Relaxation rate of a birth–death process with division

A count n = 0, 1, 2, … rises by one at rate b(n) = 2 + 0.25n (inflow + division) and falls by one at rate d(n) = n + min(n, 4) (decay + service). Bound the generator's gap Δ, with no cut-off on n.

Bounds are rounded outwards (lower ones down, upper ones up). Percentages come from the printed bounds.

For any observable f, the differences f(n+1) − f(n) decay under a tridiagonal matrix whose row n is −d(n), a(n) = b(n) + d(n+1), −b(n+1). Constants drop out, so its lowest level is Δ. A positive trial vector with successive ratios v(n) gives Chen's Barta-type bound Δ ≥ inf κ(n), κ = a(n) − d(n)/v(n−1) − b(n+1)v(n).
With v = 1, κ = 0.75 for n ≥ 4, and runs 1.75, 1.75, 1.75, 1.75, 0.75, 0.75, 0.75, …. Its least value is at n = 4, so Δ ≥ 3/4.
With v = 7/6, κ = (17n + 159)/168 for n ≥ 4, and runs 1.375, 34/21, 313/168, 59/28, 227/168, 61/42, 87/56, …. Its least value is at n = 4, so Δ ≥ 227/168.

From π(n+1)/π(n) = b(n)/d(n+1), the equilibrium π runs 0.343, 0.343, 0.193, 0.080, 0.028, 0.0092, 0.0030, …, with median 1. Hardy's inequality gives Δ ≥ 1/(4B), where B is the largest product of a tail's probability and the resistance Σ1/(πb) between it and the median. From the unrounded π, the largest on each side are 1/b(0) = 1/2 for n = 0 and 0.122 × 3.37 for n ≥ 3. So Δ ≥ 1/(4 × 0.5) ≥ 0.500.

To force κ ≥ x, take p(n) = b(n+1)v(n) from the pivots p(n) = a(n) − x − b(n)d(n)/p(n−1):
n | b | d | a | p at x = 1.66, rounded down | at 1.67, up
0 | 2 | 0 | 4 | 2.34 | 2.33
1 | 2.25 | 2 | 6.25 | 2.666 | 2.649
2 | 2.5 | 4 | 8.5 | 3.089 | 3.055
3 | 2.75 | 6 | 10.75 | 3.748 | 3.68
4 | 3 | 8 | 12 | 3.936 | 3.809
5 | 3.25 | 9 | 13.25 | 4.158 | 3.901
6 | 3.5 | 10 | 14.5 | 4.422 | 3.858
7 | 3.75 | 11 | 15.75 | 4.761 | 3.388
8 | 4 | 12 | 17 | 5.258 | 1.163
9 | 4.25 | 13 | 18.25 | – | −30.92
As p(8) ≥ (6/5)b(9), continue with v = 6/5. Then κ(9 + j) − 1.66 ≥ (35j + 107)/300 ≥ 0, so Δ ≥ 1.66. The pivot −30.92 shows that a finite block has a level at or below 1.67, so Δ ≤ 1.67.

The same two tests, with x optimized:
pivots kept | tail v | Δ ≥ | Δ ≤ | width over the best upper bound | seconds
2 | 11/9 | 1.43 | 2.73 | 78% | 0.02
5 | 5/4 | 1.650 | 1.81 | 9.6% | 0.03
7 | 6/5 | 1.6589 | 1.701 | 2.5% | 0.03
9 | 8/7 | 1.66194 | 1.6711 | 0.55% | 0.03
11 | 10/9 | 1.66223 | 1.6640 | 0.11% | 0.03
14 | 11/10 | 1.66225 | 1.66237 | 0.0072% | 0.03
16 | 11/10 | 1.66226 | 1.66228 | 0.0012% | 0.03

So 1.66226 ≤ Δ ≤ 1.66228, a width of 0.0012% of the upper bound. Hardy reaches 30% of that bound, and v = 7/6 reaches 81%. The test function n has ⟨b⟩/Var n ≈ 2.29/1.36, about 1.01 times that bound (uncertified).